Do 6dπ and 6hσ cross in KF²⁷⁺?

An electron in ℝ³ has H = −½Δ − 19/r_A − 9/r_B in atomic units, with A and B fixed R apart. In ξ = (r_A+r_B)/R and η = (r_B−r_A)/R, the level 6dπ has axial angular momentum m = 1, 3 nodes in ξ and one node in η, and 6hσ has m = 0, no node in ξ and 5 nodes in η (the names are those of the united atom). Are their energies E(R) ever equal?

Bounds are rounded outwards (lower ones down, upper ones up). The column "apart by at least" and the percentage come from the printed bounds.

6dπ starts from charge 28's 6d as −98/9 − (266/45)R². 5pπ and 6dπ never cross, so at large R they end at −361/50 (n = 5 on A) and −361/72 (n = 6 on A), 6dπ with parabolic numbers n₁ = 3, n₂ = 1. There it is about −361/72 − 9/R + 162/(19R²).
6hσ starts from charge 28's 6h as −98/9 − 0.9645R². The levels 1sσ, 2pσ, … differ only in η nodes and never cross. At large R the first 5 go to A's n = 1 to 4 and B's n = 1, so 6hσ ends at −81/8 on B, with n = 2 and parabolic numbers n₁ = 0, n₂ = 1. There it is about −81/8 − 19/R − 19/(3R²).
These series put 6dπ lower at small R and 6hσ lower at large R.

With E = −2p²/R², 2r_Ar_B(H−E) is the sum of X = −∂(ξ²−1)∂ + m²/(ξ²−1) + p²(ξ²−1) − 28Rξ on ξ > 1 and Y = −∂(1−η²)∂ + m²/(1−η²) + p²(1−η²) − 10Rη on |η| < 1. 6dπ pairs X's fourth eigenvalue α with Y's second β, and 6hσ the lowest with the sixth. As α + β grows with p and vanishes at the level, a level is above a trial energy exactly when its α + β > 0 there. On Laguerre and Legendre series, X and Y are diagonal plus a sum of squares. Dropping the squares beyond a cut gives exact floors under α and β, and zeroing the coefficients beyond it gives ceilings.
At R = 0.2 and p = 0.468, 6dπ has α ≤ −6.20 and β ≤ 6.18, so α + β ≤ −0.02; 6hσ has α ≥ −30.06 and β ≥ 30.12, so α + β ≥ 0.06. So 6dπ < −2(0.468/0.2)² < 6hσ.
At R = 0.3 and p = 0.702, 6dπ has α ≥ −6.29 and β ≥ 6.38, so α + β ≥ 0.09; 6hσ has α ≤ −30.36 and β ≤ 30.29, so α + β ≤ −0.07. So 6hσ < −2(0.702/0.3)² < 6dπ.
Hence they cross between 0.2 and 0.3. At 0.3, cuts at N Laguerre and L Legendre terms give:
N | L | 6hσ | 6dπ | apart by at least | time
5 | 7 | [−11.1, −10.9] | [−15.8, −10.8] | overlap | 7 ms
6 | 7 | [−11.1, −10.9] | [−15.1, −10.8] | overlap | 7 ms
7 | 7 | [−11.1, −10.9] | [−13.9, −10.8] | overlap | 7 ms
8 | 7 | [−11.1, −10.9] | [−12.8, −10.8] | overlap | 7 ms
10 | 7 | [−11.04, −10.97] | [−11.23, −10.89] | overlap | 8 ms
12 | 7 | [−11.035, −10.976] | [−10.895, −10.894] | 0.081 | 8 ms

Bisecting [0.2, 0.3], with cuts that enclose each level to 1/30 of their difference before rounding:
R | 6dπ | 6hσ | lower | N, L (each the larger of the two levels')
0.25 | [−10.9512, −10.9511] | [−10.9501, −10.9500] | 6dπ | 13, 9
0.28 | [−10.921, −10.920] | [−10.967, −10.965] | 6hσ | 12, 8
0.26 | [−10.943, −10.942] | [−10.956, −10.955] | 6hσ | 12, 9
0.255 | [−10.9470, −10.9468] | [−10.9526, −10.9525] | 6hσ | 12, 9
0.252 | [−10.9495, −10.9494] | [−10.9511, −10.9510] | 6hσ | 13, 9
0.251 | [−10.95034, −10.95033] | [−10.95053, −10.95052] | 6hσ | 13, 9
0.2505 | [−10.95075, −10.95074] | [−10.95028, −10.95027] | 6dπ | 13, 9
A crossing lies in [0.2505, 0.251], a range of 0.20%. The product RE falls as R grows, by the virial theorem, so the energy there is between 0.251×(−10.951)/0.2505 ≥ −10.973 and 0.2505×(−10.95)/0.251 ≤ −10.928, using long cuts for 6dπ's floor at 0.251 and its ceiling at 0.2505.

There, uncertified, 6dπ has kinetic energy 10.74, ⟨ξ⟩ = 4.92 and ⟨η⟩ = −0.05 in its eigenfunctions of X and Y, and 6hσ has 11.08, 9.33 and −0.02, so the slopes differ by 0.34/0.251 ≈ 1.4.

Since RE falls, on a stretch [x, y] the difference 6dπ − 6hσ is at least (y × 6dπ's floor at y − x × 6hσ's ceiling at x)/y:
on [0.559, 0.6], (0.559×11.2 − 0.6×10.3)/0.6 ≥ 0.134;
on [0.526, 0.559], (0.526×11.17 − 0.559×10.34)/0.559 ≥ 0.170;
on [0.499, 0.526], (0.499×11.14 − 0.526×10.42)/0.526 ≥ 0.148;
on [0.477, 0.499], (0.477×11.12 − 0.499×10.49)/0.499 ≥ 0.139;
on [0.458, 0.477], (0.458×11.1 − 0.477×10.54)/0.477 ≥ 0.117;
on [0.442, 0.458], (0.442×11.08 − 0.458×10.59)/0.458 ≥ 0.102;
on [0.428, 0.442], (0.428×11.07 − 0.442×10.62)/0.442 ≥ 0.0993;
on [0.3, 0.3004], (0.3×10.977 − 0.3004×10.895)/0.3004 ≥ 0.0673.
With 26 more such stretches, not shown, that excludes a crossing from 0.3 to 0.6.